Sum-rule bounds on the polarizability of ZnF₂

ZnF₂ is linear, in the order F–Zn–F along z. It has F–Zn = 1.73 Å. Ĥ is the Coulomb Hamiltonian of 10 electrons (38 more are frozen) in 10 orbitals: 7σg² 3πu⁴ 2πg⁴ of Hartree–Fock (RHF) in aug-cc-pVDZ, and the 5 virtual combinations spanning their coupled response to an electric field along z. Its rounded integrals define a finite-basis problem, not the continuum one. Energies are in Eh, with totals counted from E(RHF) = −1976.818 Eh. The Fock levels are 7σg −0.599 (77% on F), 3πu −0.598 (95% on F), 2πg −0.578 (97% on F), v₁ 0.297, v₂ 0.634 and v₃ 0.666. Percentages are uncertified weights of orbitals on sets of like atoms and, below, of vectors in excitations i → a of the RHF determinant (only the largest are listed).

ψ is the lowest of 2584 ¹Ag states (in D₂h). An excited state n, at ω above it, has strength s = |⟨n|Z|ψ⟩|², where Z sums the electrons' coordinates. Bound α_zz = 2Σs/ω in atomic units, from the sums m_k = Σsωᵏ, which are expectation values in ψ, and a sharp floor under ω. Bounds are rounded outwards. Widths are taken from the printed bounds; other table entries, intermediate steps and diagnostics use unrounded values.

Z takes ψ into 2484 excited ¹B₁u states, as 52% 2πg → v₁, 25% 3πu → v₃ and 22% 7σg → v₂. The lowest (96% 2πg → v₁) has ω ≥ Δ = 0.586. Both ψ and Δ come from an untimed diagonalization, and are then verified. The sums are m₀ = 3.48202, m₁ = 2.73242, m₂ = 2.32949 and m₃ = 2.20451. Putting every ω at Δ gives Unsöld's α_zz ≤ 2m₀/Δ = 6.9640/0.586 ≈ 11.9. The mean is a₁ = m₁/m₀ = 0.78472, so by convexity α_zz ≥ 6.9640/0.78472 ≈ 8.87. With the variance b₁² = m₂/m₀ − a₁² ≈ 0.05321, the worst case is a 2×2 matrix with elements a₁, b₁ and a* that has one level at Δ. That needs a* = 0.586 + 0.05321/(0.78472 − 0.586) ≈ 0.8538, so α_zz ≤ 6.9640/(0.78472 − 0.05321/0.8538) ≈ 9.65. From m₃ the true element is a₂ ≈ 1.247, and 6.9640/(0.78472 − 0.05321/1.247) ≈ 9.38 is a lower bound again. In general the sums through m_2k fix k Lanczos steps, and α_zz = 2m₀/(a₁ − b₁²/(a₂ − b₂²/…)). As the derivatives of 1/ω alternate in sign, this is too low when cut off after a_k (Gauss), and too high when closed by the a* that puts a pole at Δ (Radau):
k | a_k | b_k | a* | α_zz ≥ | ≤ | width/middle
1 | 0.7847 | 0.2307 | 0.8538 | 8.87 | 9.65 | 8.4%
2 | 1.247 | 0.6828 | 1.771 | 9.38 | 9.54 | 1.7%
3 | 2.279 | 0.6089 | 1.315 | 9.491 | 9.511 | 0.21%
4 | 3.228 | 1.105 | 1.224 | 9.4987 | 9.5022 | 0.037%
5 | 3.534 | 1.663 | 1.783 | 9.49967 | 9.50056 | 0.0094%

The 5 steps take 18 ms. At k = 2, Gauss puts the rounded strengths 2.974 at 0.689 and 0.508 at 1.343, and Radau 1.751 at 0.586, 1.703 at 0.965 and 0.028 at 2.252. The uncertified spectrum's main lines are 2.09 at 0.616 (96% 2πg → v₁), 0.511 at 0.975 (94% 7σg → v₂) and 0.847 at 1.043 (92% 3πu → v₃). Radau's pole at Δ gives 63% of its bound, but that level is dark. The upper side has 21% of the unrounded slack. The oscillator strengths sum to 2m₁ = 5.46, against 10 active electrons.

For comparison, coupled Hartree–Fock with all electrons and all of aug-cc-pVDZ gives α_zz = 19.4 (uncertified). At a frequency ν < 0.586, 2/ω becomes 1/(ω − ν) + 1/(ω + ν). At k = 5, the ν² coefficient of α_zz lies in [20.495, 20.534], and α_zz(ν) in:
ν | k = 1 | k = 2 | k = 5
0.18 | [9.36, 10.44] | [10.02, 10.29] | [10.2204, 10.2232]
0.35 | [11.0, 13.8] | [12.43, 13.39] | [13.094, 13.122]
0.53 | [16.3, 41.3] | [21.9, 38.0] | [29.6, 32.1]